Finite-size gap criteria for a 4-state chain with a matrix-product ground state

On an infinite chain with the states |0⟩, |1⟩, |2⟩, |3⟩, Ω has amplitudes ⋯A(s₁)A(s₂)⋯, where
A(0) = [[2,−2], [0,1]]
A(1) = [[2,−1], [−1,−1]]
A(2) = [[2,−2], [−1,2]]
A(3) = [[2,3], [3,1]]
In H = Σhᵢ, each h projects 2 adjacent sites on the kernel of their density matrix in Ω. Bound the bulk gap Δ.

All bounds are rounded outwards (lower ones down, upper ones up). The percentage width comes from the printed bounds, as does the percentage after “at least”, which is rounded down.

The entries of A(s₁)A(s₂) give the 2-site states that occur in Ω:
(1,1): 4|00⟩ + 6|01⟩ + 6|02⟩ − 2|03⟩ + 4|10⟩ + 5|11⟩ + 5|12⟩ + |13⟩ + 4|20⟩ + 6|21⟩ + 6|22⟩ − 2|23⟩ + 4|30⟩ + |31⟩ + |32⟩ + 13|33⟩
(1,2): −6|00⟩ − 8|02⟩ + 4|03⟩ − 5|10⟩ − |11⟩ − 6|12⟩ + 5|13⟩ − 6|20⟩ − 8|22⟩ + 4|23⟩ − |30⟩ − 5|31⟩ + 2|32⟩ + 9|33⟩
(2,1): −|01⟩ − |02⟩ + 3|03⟩ − 2|10⟩ − |11⟩ − |12⟩ − 5|13⟩ − 2|20⟩ − 4|21⟩ − 4|22⟩ + 4|23⟩ + 6|30⟩ + 5|31⟩ + 5|32⟩ + 9|33⟩
(2,2): |00⟩ − |01⟩ + 2|02⟩ + |03⟩ + |10⟩ + 2|11⟩ − 4|13⟩ + 4|20⟩ − |21⟩ + 6|22⟩ − |23⟩ − 5|30⟩ − 4|31⟩ − 4|32⟩ + 10|33⟩
They span 4 of 16 dimensions. Products of length 1 span all 2×2 matrices and 2 sites have exactly 4 zero-energy states. So on any longer stretch those differ only by their end indices, and Ω is the infinite chain's only one. The range of h is the orthogonal complement, spanned by these vectors:
|00⟩ − |12⟩ + |21⟩ + |23⟩ − |30⟩ + |31⟩
|01⟩ − |02⟩ − |10⟩ + |20⟩ + |31⟩ − |32⟩
|01⟩ − |02⟩ + |10⟩ + |12⟩ − |21⟩ − |30⟩ + |32⟩
|01⟩ + |02⟩ − |11⟩ − |12⟩ − |13⟩ + |21⟩ − |22⟩ − |32⟩
|01⟩ − |03⟩ − |10⟩ − |11⟩ − |13⟩ − |23⟩ − |31⟩ + |32⟩
|02⟩ + |03⟩ − |10⟩ + |12⟩ − |20⟩ − |23⟩ − |30⟩ + |32⟩
|00⟩ + |10⟩ − |11⟩ + |13⟩ + |20⟩ − |21⟩ + |23⟩ − |31⟩ + |32⟩
|00⟩ + |01⟩ + |03⟩ − |12⟩ + |13⟩ − |20⟩ − |21⟩ + |22⟩ + |31⟩ − |32⟩
|00⟩ + |01⟩ − |03⟩ − |10⟩ − |11⟩ − |20⟩ + |22⟩ + 2|23⟩ − |32⟩
|00⟩ − |01⟩ + |03⟩ + |10⟩ − |13⟩ − |20⟩ + 2|21⟩ − |22⟩ − |32⟩
|00⟩ + 2|02⟩ + |11⟩ − |12⟩ − 2|22⟩ − |30⟩
|00⟩ − |01⟩ + |02⟩ − 2|03⟩ − 2|11⟩ − |12⟩ + |13⟩ − |22⟩ − |23⟩ − |30⟩ + |31⟩ + |33⟩

H² is H plus anticommutators, and only those of overlapping terms can be negative. Projectors obey {h₁,h₂} ≥ −c(h₁ + h₂), where c² is the largest eigenvalue x < 1 of h₁h₂. Its distinct blocks with such an x above 0:
On the 64 states connected to |000⟩ h₁ and h₂ have ranks 48 and 48; x = 0.718
So c ≤ 0.848: H² ≥ (1 − 2c)H has coefficient −0.696 and fails.

Finite-size criteria. Let εₘ be the least nonzero level of m consecutive terms. Here ε₄ ≥ 0.0969, so for weights wⱼ the translates of (Σwⱼhⱼ)² sum to at least ε₄(Σwⱼ)²H/4, by Cauchy–Schwarz. That sum counts the products of terms n apart with weight qₙ = Σwⱼwⱼ₊ₙ. Compared with q₁H², it lacks only products of commuting terms, which are ≥ 0, and h² = h bounds its excess.
Knabe's flat weights: w = (1, 1, 1, 1), q = (4, 3, 2, 1), so 3H² + H ≥ (4²/4)·0.0969H, which is empty unless ε₄ > 1/4.
Gosset and Mozgunov's j(m + 1 − j): w = (2, 3, 3, 2), q = (26, 21, 12, 4), so 21H² + 5H ≥ (10²/4)·0.0969H, which is empty unless ε₄ > 1/5.

The transfer map E(X) = ΣA(s)XA(s)ᵀ is [[16,−4,−4,18], [2,6,12,−2], [2,12,6,−2], [11,2,2,7]] on X₁₁,X₁₂,X₂₁,X₂₂. From (x + 6)(x − 26)(x² − 15x − 38) = 0 its top eigenvalue is λ = 26, with left eigenvector L = [[4,−1], [−1,4]] and right R = [[10,1], [1,6]]. The next in modulus is 17.2, so the correlation length is 2.42.

One site has density matrix [[268,168,316,−4], [168,270,207,−66], [316,207,420,−89], [−4,−66,−89,654]]/1612. A single mode Σₓe^(ikx)(Oₓ − ⟨O⟩)Ω is orthogonal to Ω, so Δ is at most its energy f/S, where f and S are the Fourier sums over all x of ⟨O₀†HOₓ⟩ and of the connected Cₓ = ⟨O₀†Oₓ⟩. Cₓ and S come from unrounded values. The 9 best distinct bounds from the |s⟩⟨t|, with k the best multiple of π/2 or π/3 for each O:
O | ⟨O⟩ | C₀, C₁, C₂ | f | k | S | Δ ≤
|0⟩⟨2| | 79/403 | 0.222, 0.0200, 0.0128 | 0.357 + 0.0102 cos k | 0 | 0.339 | 1.09
|1⟩⟨3| | −33/806 | 0.404, −0.0307, 0.00877 | 0.531 + 0.00504 cos k | π | 0.488 | 1.08
|2⟩⟨0| | 79/403 | 0.128, 0.0200, 0.0128 | 0.1861 + 0.003863 cos k | 0 | 0.2443 | 0.778
|2⟩⟨1| | 0.128 | 0.151, 0.0175, 0.00960 | 0.210 + 0.0189 cos k | 0 | 0.240 | 0.954
|2⟩⟨2| | 105/403 | 0.193, 0.0472, 0.0300 | 0.265 + 0.00447 cos k | 0 | 0.465 | 0.580
|3⟩⟨0| | −1/403 | 0.166, 57/7688, 0.00802 | 0.1630 − 0.0008601 cos k | 0 | 0.2234 | 0.726
|3⟩⟨1| | −33/806 | 0.166, −0.0307, 0.00877 | 0.152 − 0.0225 cos k | π | 0.250 | 0.698
|3⟩⟨2| | −89/1612 | 0.257, 0.0222, 0.0127 | 0.3051 + 0.0001627 cos k | 0 | 0.3758 | 0.813
|3⟩⟨3| | 327/806 | 0.241, 0.125, 0.0826 | 0.136 + 0.00987 cos k | 0 | 0.981 | 0.149
Optimizing a plane wave of one tensor B that replaces the A's on 1, 2, 3, 4 sites (12, 48, 192, 768 parameters, 4 s) gives Δ ≤ 0.0504, 0.0502, 0.0501, 0.0501 at k = 0.

The lower bounds from each length follow, but no length makes a finite-size criterion positive. A semidefinite program also finds a γ for which H² − γH splits into positive m-term pieces and positive distant products, so Δ ≥ γ.
m | largest matrix | εₘ ≥ | unknowns in the program | γ | seconds
2 | 64 | 0.1525 | 78 | 0.0333 | 0.06
3 | 256 | 0.1204 | 1830 | 0.0475 | 5
4 | 1024 | 0.0969 | – | not run | 1

So 0.0475 ≤ Δ ≤ 0.0501, a width of 5.2% of the upper bound. The level ε₄ exceeds Δ by at least 93%.

Multiplying A(2) by t and rebuilding h gives these brackets, from γ on 3 terms and B on 3 sites:
t | correlation length | Δ
1/3 | 1.31 | 0.0804 to 0.131
1/2 | 1.51 | 0.0787 to 0.107
1 | 2.42 | 0.0475 to 0.0501
2 | 0.977 | 0.0337 to 0.185
3 | 0.556 | 0.0563 to 0.299